Delsarte–Yudin bounds for 49 axes on ℝP² with the Riesz repulsion 1/r⁵

N = 49 undirected axes in ℝ³ act as classical particles. Two at an angle θ have the distance r = sin θ. The energy E sums 1/r⁵ over all 1176 pairs, and E₀ is its minimum.

Bounds are rounded outwards (lower ones down, upper ones up). Gaps come from the printed bounds, and shares of the gap are rounded so that they add up.

With t = cos²θ, a pair has f(t) = 1/(1 − t)^(5/2). The zonal polynomials of ℝP² are P₁ = (3t − 1)/2, P₂ = (35t² − 30t + 3)/8, P₃ = (231t³ − 315t² + 105t − 5)/16, P₄ = (6435t⁴ − 12012t³ + 6930t² − 1260t + 35)/128, P₅ = (46189t⁵ − 109395t⁴ + 90090t³ − 30030t² + 3465t − 63)/256, … By the addition theorem, each structure factor S_k = 1 + (2/49) Σ_pairs P_k(t) is a sum of squares. For h = Σ c_k P_k,
E = 1200.5 c₀ − 24.5 h(1) + Σ_pairs (f − h) + 24.5 Σ_(k≥1) c_k S_k,
so E₀ ≥ 1200.5 c₀ − 24.5 h(1) if h ≤ f and c₁, c₂, … ≥ 0.

Where should h touch f? The uniform moments are ⟨t^j⟩ = 1/3, 1/5, 1/7, 1/9, 1/11, 1/13, 1/15, 1/17, 1/19, … If S₁ to S_m vanished, a particle's 48 partners would have Σ t^j = 49⟨t^j⟩ − 1 = 46/3, 44/5, 6, 40/9, 38/11, 36/13, 34/15, 32/17, 30/19, … up to j = m. Rule m, the Gauss or Radau quadrature for these sums, puts w partners at each root t of a polynomial. As f's derivatives are nonnegative, its Hermite interpolant there is an h ≤ f. Each has c_k ≥ 0, and proves E₀ ≥ 24.5 Σ w f. The last column is the rule's own 1 + Σ w P_(m+1)(t), which no real configuration can make negative. All entries are calculated from the unrounded t and w.
m | polynomial | t (w) | f(t) | lower bound | S_(m+1)
1 | 72t − 23 | 0.319 (48) | 2.617 | 3077 | −17
2 | t(115t − 66) | 0 (21.28), 0.574 (26.72) | 1.000, 8.438 | 6044 | −14
3 | 1505t² − 1230t + 117 | 0.110 (31.17), 0.707 (16.83) | 1.338, 21.59 | 9925 | −11
4 | t(351t² − 370t + 75) | 0 (13.54), 0.274 (22.82), 0.780 (11.64) | 1.000, 2.225, 44.20 | 14182 | −9.3
5 | 561t³ − 720t² + 225t − 10 | 0.053 (22.14), 0.409 (17.16), 0.822 (8.7) | 1.146, 3.718, 74.55 | 18070 | −7.4
6 | t(858t³ − 1287t² + 540t − 55) | 0 (9.77), 0.150 (17.9), 0.505 (13.32), 0.845 (7.01) | 1.000, 1.503, 5.796, 105.5 | 20903 | −5.2
7 | 19305t⁴ − 32604t³ + 16830t² − 2700t + 65 | 0.029 (16.53), 0.240 (14.5), 0.564 (10.82), 0.856 (6.16) | 1.076, 1.988, 7.956, 126.6 | 22348 | −2.0
8 | t(158015t⁴ − 283140t³ + 162162t² − 32340t + 1575) | 0 (6.47), 0.071 (13.18), 0.282 (12.46), 0.581 (9.92), 0.858 (5.97) | 1.000, 1.202, 2.288, 8.801, 131.6 | 22629 | 4.6
At m = 9, 92378t⁵ − 109395t⁴ + 30030t² − 6930t + 189 has a root outside (0, 1). Rule 8 has S₁₀ = 7.2, S₁₁ = −6.3, S₁₂ = 2.4, S₁₃ = −0.46, S₁₄ = 1.0.

For an explicit h of degree 4, round the nodes to 0, 0.3, 0.3, 0.8, 0.8 (doubled where h is tangent). Calculated unrounded and shown to 4 decimals, f's divided differences are
order 0: 1, 2.4392, 2.4392, 55.9017, 55.9017
order 1: 4.7975, 8.7116, 106.9249, 698.7712
order 2: 13.047, 196.4267, 1183.6927
order 3: 229.2246, 1974.532
order 4: 2181.6343
h = 1 + 4.7975t + 13.047t(t − 0.3) + 229.2246t(t − 0.3)² + 2181.6343t(t − 0.3)²(t − 0.8)
= 1 − 135.5641t + 1119.0438t² − 2825.0634t³ + 2181.6343t⁴
= 18.4441 + 85.2776 P₁ + 107.539 P₂ + 86.3945 P₃ + 43.3954 P₄.
Here f − h = t(t − 0.3)²(t − 0.8)² f⁽⁵⁾(ξ)/120 ≥ 0, h(1) = 341.0506 and E₀ ≥ 13786.

Rule 8 violates S₁₁ ≥ 0. Linear programs go further, with h ≤ f proved in interval arithmetic.
degree | k > 8 held at S_k ≈ 0 | nearest shells t (w) with w ≥ 0.01, uncertified | lower bound | next S_k ≤ −0.002 (k ≤ 26) | seconds
11 | 11 | 0.303 (10.78), 0.585 (9.63), 0.858 (5.94) | 22666 | S₁₂ = −5.1 | 0.04
12 | 11, 12 | 0.368 (6.14), 0.593 (8.96), 0.859 (5.89) | 22712 | S₁₃ = −4.0 | 0.05
13 | 11, 12, 13 | 0.458 (4.65), 0.607 (7.45), 0.859 (5.84) | 22756 | S₁₄ = −2.8 | 0.09
14 | 11, 12, 13, 14 | 0.511 (5.83), 0.625 (5.37), 0.86 (5.8) | 22785 | S₁₅ = −1.0 | 0.07
26 | 11, 12, 13, 14, 15, 18, 21, 22, 23 | 0.525 (6.33), 0.632 (4.57), 0.86 (5.79) | 22792 | – | 0.1

The best of 1000 numerical descents has, numerically, the point group D3d, 12 kinds of site and the Delaunay coordinations 5 (×6), 6 (×43), with t from 7×10⁻⁶ to 0.879. Its verified energy gives 22792 ≤ E₀ ≤ 23200. Relative to the upper bound, the gap is 87% at degree 1, 74% at 2, 57% at 3, 39% at 4, 22% at 5, 9.9% at 6, 3.7% at 7, 2.5% at 8, 2.3% at 11, 2.1% at 12, 1.9% at 13, 1.8% at 14 and 1.8% at 26.

Of the remaining gap of 408, Σ (f − h) supplies 51.9% (all shares are uncertified, and from unrounded values). Here the trial's pairs are assigned to the relaxed optimum's nearest shell in t, for the first 7 of 9:
r | partners, relaxed | partners, trial | share of gap
0.375 | 5.79 | 5.88 | 50.1%
0.606 | 4.57 | 4.9 | 1.5%
0.689 | 6.33 | 6.24 | 0.3%
0.832 | 4.45 | 3.31 | under 0.1%
0.857 | 4.25 | 6.86 | under 0.1%
0.905 | 5.99 | 4.29 | under 0.1%
0.965 | 4.20 | 3.67 | under 0.1%
The S_k supply 48.1%, with 14.2% from those that the next table leaves out. Forbidding P_k at degree 26 adds the last column to the relative gap. A 0 means zero within the solvers' tolerance.
k | c_k | relaxed S_k | trial S_k | share of gap | loss
1 | 202 | 0 | 2.6×10⁻⁵ | under 0.1% | 92%
2 | 281 | 0 | 0.0011 | 2.0% | 82%
6 | 91.0 | 0 | 0.0023 | 1.3% | 17%
7 | 39.1 | 0 | 0.060 | 14.1% | 7.1%
8 | 10.2 | 0 | 0.19 | 11.6% | 0.96%
9 | 0 | 6.2 | 6.0 | 0% | 0
10 | 0 | 1.7 | 1.1 | 0% | 0
11 | 2.59 | 0 | 0.32 | 4.9% | 0.43%

No slack term can exceed the gap, so a ground state has every r ≥ 0.25 (by interval bounds on the last f − h; the trial's least is 0.347) and S₁ ≤ 408/(24.5c₁) ≤ 0.083.